Is the CCSD density matrix that of any state? Mercaptoethylene (H₂CCHSH) with C2–S at 2.5 Å, (10e, 9o)

The model geometry is planar Cs, with these bond lengths in Å: C1–C2 1.34; C2–S 1.75; C1–H1 1.09; C1–H2 1.09; C2–H3 1.09; S–H4 1.35. Angles: S–C2–C1 128°, H3–C2–C1 120°, H1–C1–C2 123°, H2–C1–C2 120°, H4–S–C2 97°. Dihedrals: S–C2–C1–H1 0°, H4–S–C2–C1 0°. From there C2–S is set to 2.5 Å, the pieces moving rigidly. H is the Coulomb Hamiltonian of 10 electrons in the 9 natural orbitals of a ¹A′ CASSCF/def2-SVP solution, with 11 inner orbitals (10 a′, 1 a″) kept full. This finite model is defined by its integrals in double precision, and its lower bounds say nothing about the continuum.

Orbitals (Cs labels; main atomic weights):
1 (a″): S 3pπ
2 (a′): σ(C1–H2); H2 1s 42%, C1 2p 42%
3 (a′): σ(S–H4); S 3p 56%, H4 1s 42%
4 (a″): π(C1–C2); C1 2p 50%, C2 2p 50%
5 (a′): σ(C2–S); S 3p 55%, C2 2p 34%
6 (a′): σ*(C2–S); S 3p 44%, C2 2p 39%
7 (a″): π*(C1–C2); C2 2p 50%, C1 2p 50%
8 (a′): σ*(S–H4); H4 1s 52%, S 3p 38%
9 (a′): σ*(C1–H2); H2 1s 53%, C1 2p 26%

The determinant Φ with occupations |222220000⟩ lies at −475.2818 hartree. E is H's lowest singlet eigenvalue, in millihartree (mEh) from there, and −E will be called the correlation energy. Which positivity conditions do the CCSD moments break, and does that take the CCSD energy below E?

Energy bounds are rounded outwards (lower ones down, upper ones up), and the Hartree–Fock, MP2, CCSD and CCSD(T) energies towards E. The bounds' gaps, and the percentages that follow, come from the printed numbers.

⟨H⟩ is linear in the one- and two-electron density matrices (the moments), so its minimum under conditions that every state obeys is a lower bound, here certified in interval arithmetic. The minimizing moments are called the optimum. With annihilators a, occupations n = a†a and their total N, ⟨B†B⟩ ≥ 0 for any linear combination B of monomials aa (D), a†a† (Q) or a†a (G). For aaa (T1) or a†aa (T2), the three-electron terms cancel in ⟨B†B + BB†⟩ ≥ 0. The moments are spin-invariant, and obey the sum rules ⟨X(N − 10)⟩ = ⟨XS_z⟩ = 0 for X = 1 or a†a.

Full CI (2,688 ¹A′ functions) gives a state Ψ with the leading weights |222220000⟩ 0.854, |222202000⟩ 0.072, |222020200⟩ 0.036, |220220020⟩ 0.0099, |222111100⟩ 0.0082, |202220002⟩ 0.0067. Ψ proves E ≤ −117.260 and is numerically exact, so a lower bound's gap to that is its own slack. MP2, CCSD (iterated from the CISD amplitudes) and CCSD(T) are floating-point values for the same H, on the restricted Hartree–Fock solution that Φ relaxes to. Its HOMO–LUMO gap is 0.43 hartree. In mEh from Φ, it lies at −0.383, MP2 at −72.552, CCSD at −116.684 and CCSD(T) at −117.070.

The CCSD moments are symmetrized matrix elements between its left (Λ) and right states. They obey the sum rules and give its energy, but since the two states differ, squares need not be positive. Like the optima, they are uncertified. In this selection, n with no arrow counts both spins, and S is an orbital's spin.
rounded mean of | Ψ | CCSD | DQG+T1+T2 | DQG
n₁ | 1.998 | 1.998 | 1.998 | 1.992
n₂ | 1.980 | 1.980 | 1.980 | 1.976
n₃ | 1.976 | 1.976 | 1.976 | 1.973
n₄ | 1.906 | 1.906 | 1.905 | 1.895
n₅ | 1.834 | 1.835 | 1.834 | 1.828
n₆ | 0.168 | 0.166 | 0.168 | 0.181
n₇ | 0.095 | 0.095 | 0.097 | 0.104
n₈ | 0.025 | 0.025 | 0.025 | 0.028
n₉ | 0.019 | 0.019 | 0.019 | 0.023
a†₆↑a†₆↓a₅↓a₅↑ | −0.265 | −0.265 | −0.265 | −0.271
a†₇↑a†₇↓a₄↓a₄↑ | −0.197 | −0.198 | −0.197 | −0.202
a†₈↑a†₈↓a₃↓a₃↑ | −0.106 | −0.106 | −0.107 | −0.110
S₆·S₇ | −0.006 | −0.007 | −0.007 | −0.006
S₄·S₅ | −0.006 | −0.007 | −0.007 | −0.006

An eigenvalue is the least value of a condition's mean square over B with coefficients of norm 1. For the CCSD moments:
condition | eigenvalue | its operator B
D | −0.00053 | 0.70 a₇↓a₆↑ − 0.70 a₇↑a₆↓ + …
Q | −0.00057 | 0.70 a†₄↑a†₅↓ − 0.70 a†₄↓a†₅↑ + …
G | −0.00086 | 0.74 a†₄↑a₇↓ − 0.64 a†₅↑a₆↓ + 0.15 a†₆↑a₅↓ − 0.12 a†₇↑a₄↓ − 0.11 a†₃↑a₈↓ + …
T1 | −0.00032 | 0.70 a₇↓a₆↑a₁↑ − 0.69 a₇↑a₆↓a₁↑ + …
T2 | −0.0012 | 0.49 n₆↑a₅↑ + 0.47 n₆↓a₅↑ − 0.44 n₅↓a₅↑ − 0.39 a†₅↓a₆↓a₆↑ + 0.17 a†₇↓a₆↓a₄↑ + …

CCSD violates D, for example on orbitals 2 [σ(C1–H2)], 4 [π(C1–C2)] and 7 [π*(C1–C2)]. Take B₁ = a₂↓a₂↑, B₂ = a₄↓a₄↑ and B₃ = a₇↓a₇↑.
rounded mean of | Ψ | CCSD
B₁†B₁ = n₂↑n₂↓ | 0.98812 | 0.98846
B₂†B₂ = n₄↑n₄↓ | 0.94725 | 0.94666
B₃†B₃ = n₇↑n₇↓ | 0.04141 | 0.04123
B₁†B₂ = a†₂↑a†₂↓a₄↓a₄↑ | 0.00307 | 0.00306
B₁†B₃ = a†₂↑a†₂↓a₇↓a₇↑ | −0.01302 | −0.01283
B₂†B₃ = a†₄↑a†₄↓a₇↓a₇↑ | −0.19685 | −0.19753
For B = B₁ + 11B₂ + 52B₃, the last column gives ⟨B†B⟩ = 0.98846 + 121×0.94666 + 2704×0.04123 + 22×0.00306 − 104×0.01283 − 1144×0.19753 = −0.22108, against 1.09507 in Ψ.

CCSD violates Q, for example on orbitals 5 [σ(C2–S)] and 6 [σ*(C2–S)]. Take B₁ = a†₆↑a†₆↓ and B₂ = a†₅↑a†₅↓.
rounded mean of | Ψ | CCSD
B₁†B₁ = (1−n₆↑)(1−n₆↓) = 1 − n₆↑ − n₆↓ + n₆↑n₆↓ | 0.91038 | 0.91082
B₂†B₂ = (1−n₅↑)(1−n₅↓) = 1 − n₅↑ − n₅↓ + n₅↑n₅↓ | 0.07744 | 0.07660
B₁†B₂ = a₆↓a₆↑a†₅↑a†₅↓ = a†₅↑a†₅↓a₆↓a₆↑ | −0.26478 | −0.26450
In the last column the cross term's size exceeds the Cauchy–Schwarz limit √(0.91082×0.07660) = 0.26414. For B = 2B₁ + 7B₂, ⟨B†B⟩ = 4×0.91082 + 49×0.07660 − 28×0.26450 = −0.00932, against 0.02224 in Ψ.

CCSD violates G, for example on orbitals 1 [S 3pπ], 4 [π(C1–C2)], 5 [σ(C2–S)], 6 [σ*(C2–S)] and 7 [π*(C1–C2)]. Take B₁ = a†₆↑a₄↑, B₂ = a†₅↓a₇↓ and B₃ = a†₁↑a₆↑, with B₁†B₃ = 0.
rounded mean of | Ψ | CCSD
B₁†B₁ = n₄↑(1−n₆↑) = n₄↑ − n₄↑n₆↑ | 0.87556 | 0.87245
B₂†B₂ = (1−n₅↓)n₇↓ = n₇↓ − n₅↓n₇↓ | 0.00630 | 0.00266
B₃†B₃ = (1−n₁↑)n₆↑ = n₆↑ − n₁↑n₆↑ | 0.00061 | 0.00040
B₁†B₂ = a†₄↑a₆↑a†₅↓a₇↓ = a†₄↑a†₅↓a₇↓a₆↑ | −0.04534 | −0.04845
B₂†B₃ = a†₇↓a₅↓a†₁↑a₆↑ = −a†₁↑a†₇↓a₆↑a₅↓ | 0.00032 | 0.00024
For B = B₁ + 16B₂ − 7B₃, the last column gives ⟨B†B⟩ = 0.87245 + 256×0.00266 + 49×0.00040 − 32×0.04845 − 224×0.00024 = −0.03115, against 0.99569 in Ψ.

CCSD violates T1, for example on orbitals 1 [S 3pπ], 4 [π(C1–C2)], 5 [σ(C2–S)], 6 [σ*(C2–S)] and 7 [π*(C1–C2)]. Take B₁ = a₄↓a₄↑a₁↑, B₂ = a₅↓a₅↑a₁↑, B₃ = a₆↓a₆↑a₁↑ and B₄ = a₇↓a₇↑a₁↑ (braces are anticommutators).
rounded mean of | Ψ | CCSD
{B₁†, B₁} = n₁↑n₄↑n₄↓ + (1−n₁↑)(1−n₄↑)(1−n₄↓) = 1 − n₁↑ − n₄↑ − n₄↓ + n₁↑n₄↑ + n₁↑n₄↓ + n₄↑n₄↓ | 0.94624 | 0.94587
{B₂†, B₂} = n₁↑n₅↑n₅↓ + (1−n₁↑)(1−n₅↑)(1−n₅↓) | 0.91102 | 0.91118
{B₃†, B₃} = n₁↑n₆↑n₆↓ + (1−n₁↑)(1−n₆↑)(1−n₆↓) | 0.07772 | 0.07692
{B₄†, B₄} = n₁↑n₇↑n₇↓ + (1−n₁↑)(1−n₇↑)(1−n₇↓) | 0.04190 | 0.04176
{B₁†, B₂} = [n₁↑ + (1−n₁↑)]a†₄↑a†₄↓a₅↓a₅↑ = a†₄↑a†₄↓a₅↓a₅↑ | 0.00393 | 0.00380
{B₁†, B₃} = [n₁↑ + (1−n₁↑)]a†₄↑a†₄↓a₆↓a₆↑ = a†₄↑a†₄↓a₆↓a₆↑ | −0.00947 | −0.00833
{B₁†, B₄} = [n₁↑ + (1−n₁↑)]a†₄↑a†₄↓a₇↓a₇↑ = a†₄↑a†₄↓a₇↓a₇↑ | −0.19685 | −0.19753
{B₂†, B₃} = [n₁↑ + (1−n₁↑)]a†₅↑a†₅↓a₆↓a₆↑ = a†₅↑a†₅↓a₆↓a₆↑ | −0.26478 | −0.26450
{B₂†, B₄} = [n₁↑ + (1−n₁↑)]a†₅↑a†₅↓a₇↓a₇↑ = a†₅↑a†₅↓a₇↓a₇↑ | −0.00713 | −0.00658
{B₃†, B₄} = [n₁↑ + (1−n₁↑)]a†₆↑a†₆↓a₇↓a₇↑ = a†₆↑a†₆↓a₇↓a₇↑ | 0.00382 | 0.00374
For B = 3B₁ − 8B₂ − 28B₃ + 16B₄, the last column gives ⟨B†B + BB†⟩ = 9×0.94587 + 64×0.91118 + 784×0.07692 + 256×0.04176 − 48×0.00380 + 168×0.00833 − 96×0.19753 − 448×0.26450 + 256×0.00658 − 896×0.00374 = −0.08421, against 0.76616 in Ψ.

CCSD violates T2, for example on orbitals 1 [S 3pπ], 4 [π(C1–C2)], 5 [σ(C2–S)], 6 [σ*(C2–S)] and 7 [π*(C1–C2)]. Take B₁ = a†₇↓a₄↑a₁↑, B₂ = a†₆↓a₅↑a₁↑, B₃ = a†₅↓a₆↑a₁↑ and B₄ = a†₄↓a₇↑a₁↑.
rounded mean of | Ψ | CCSD
{B₁†, B₁} = n₁↑n₄↑(1−n₇↓) + (1−n₁↑)(1−n₄↑)n₇↓ = n₇↓ + n₁↑n₄↑ − n₁↑n₇↓ − n₄↑n₇↓ | 0.94789 | 0.94822
{B₂†, B₂} = n₁↑n₅↑(1−n₆↓) + (1−n₁↑)(1−n₅↑)n₆↓ | 0.91285 | 0.91356
{B₃†, B₃} = n₁↑(1−n₅↓)n₆↑ + (1−n₁↑)n₅↓(1−n₆↑) | 0.07990 | 0.07959
{B₄†, B₄} = n₁↑(1−n₄↓)n₇↑ + (1−n₁↑)n₄↓(1−n₇↑) | 0.04401 | 0.04435
{B₁†, B₂} = −[n₁↑ + (1−n₁↑)]a†₄↑a†₆↓a₇↓a₅↑ = −a†₄↑a†₆↓a₇↓a₅↑ | 0.02127 | 0.02413
{B₁†, B₃} = −[n₁↑ + (1−n₁↑)]a†₄↑a†₅↓a₇↓a₆↑ = −a†₄↑a†₅↓a₇↓a₆↑ | 0.04534 | 0.04845
{B₁†, B₄} = −[n₁↑ + (1−n₁↑)]a†₄↑a†₄↓a₇↓a₇↑ = −a†₄↑a†₄↓a₇↓a₇↑ | 0.19685 | 0.19753
{B₂†, B₃} = −[n₁↑ + (1−n₁↑)]a†₅↑a†₅↓a₆↓a₆↑ = −a†₅↑a†₅↓a₆↓a₆↑ | 0.26478 | 0.26450
{B₂†, B₄} = −[n₁↑ + (1−n₁↑)]a†₄↓a†₅↑a₇↑a₆↓ = −a†₄↓a†₅↑a₇↑a₆↓ | 0.04534 | 0.04845
{B₃†, B₄} = −[n₁↑ + (1−n₁↑)]a†₄↓a†₆↑a₇↑a₅↓ = −a†₄↓a†₆↑a₇↑a₅↓ | 0.02127 | 0.02413
For B = 2B₁ − 3B₂ + 12B₃ − 12B₄, the last column gives ⟨B†B + BB†⟩ = 4×0.94822 + 9×0.91356 + 144×0.07959 + 144×0.04435 − 12×0.02413 + 48×0.04845 − 48×0.19753 − 72×0.26450 + 72×0.04845 − 288×0.02413 = −0.08816, against 0.39709 in Ψ.

The lower bounds L are:
conditions | L | gap over −E | seconds
DQ | −1400.734 | 1095% | 1.3
DQG | −128.160 | 9.3% | 1.4
DQG+T1 | −120.065 | 2.4% | 4.1
DQG+T1+T2 | −117.662 | 0.34% | 30
Each comes with an identity ⟨H⟩ − L = a sum of squares, which holds for any moments that obey the sum rules. Split by condition, the certificates found give, in mEh:
certificate | moments | D | Q | G | T1 | T2 | rounding | ⟨H⟩ − L
DQ | Ψ | 33.739 | 1249.734 | – | – | – | 0.001 | 1283.474
DQ | CCSD | 33.409 | 1250.641 | – | – | – | 0.000 | 1284.050
DQG | Ψ | 1.123 | 1.732 | 8.044 | – | – | 0.001 | 10.900
DQG | CCSD | 1.035 | 1.778 | 8.663 | – | – | 0.000 | 11.476
DQG+T1 | Ψ | 0.115 | 0.213 | 1.174 | 1.301 | – | 0.002 | 2.805
DQG+T1 | CCSD | 0.043 | 0.094 | 1.874 | 1.370 | – | 0.000 | 3.381
DQG+T1+T2 | Ψ | 0.006 | 0.013 | 0.183 | 0.008 | 0.190 | 0.002 | 0.402
DQG+T1+T2 | CCSD | 0.010 | −0.001 | 0.417 | 0.010 | 0.541 | 0.001 | 0.978

CCSD is at least 0.576 mEh above E (about 0.49% of −E), although no state has its moments. CCSD(T) is at least 0.190 mEh above E (about 0.16% of −E). MP2 is at least 44.708 mEh above E (about 38% of −E).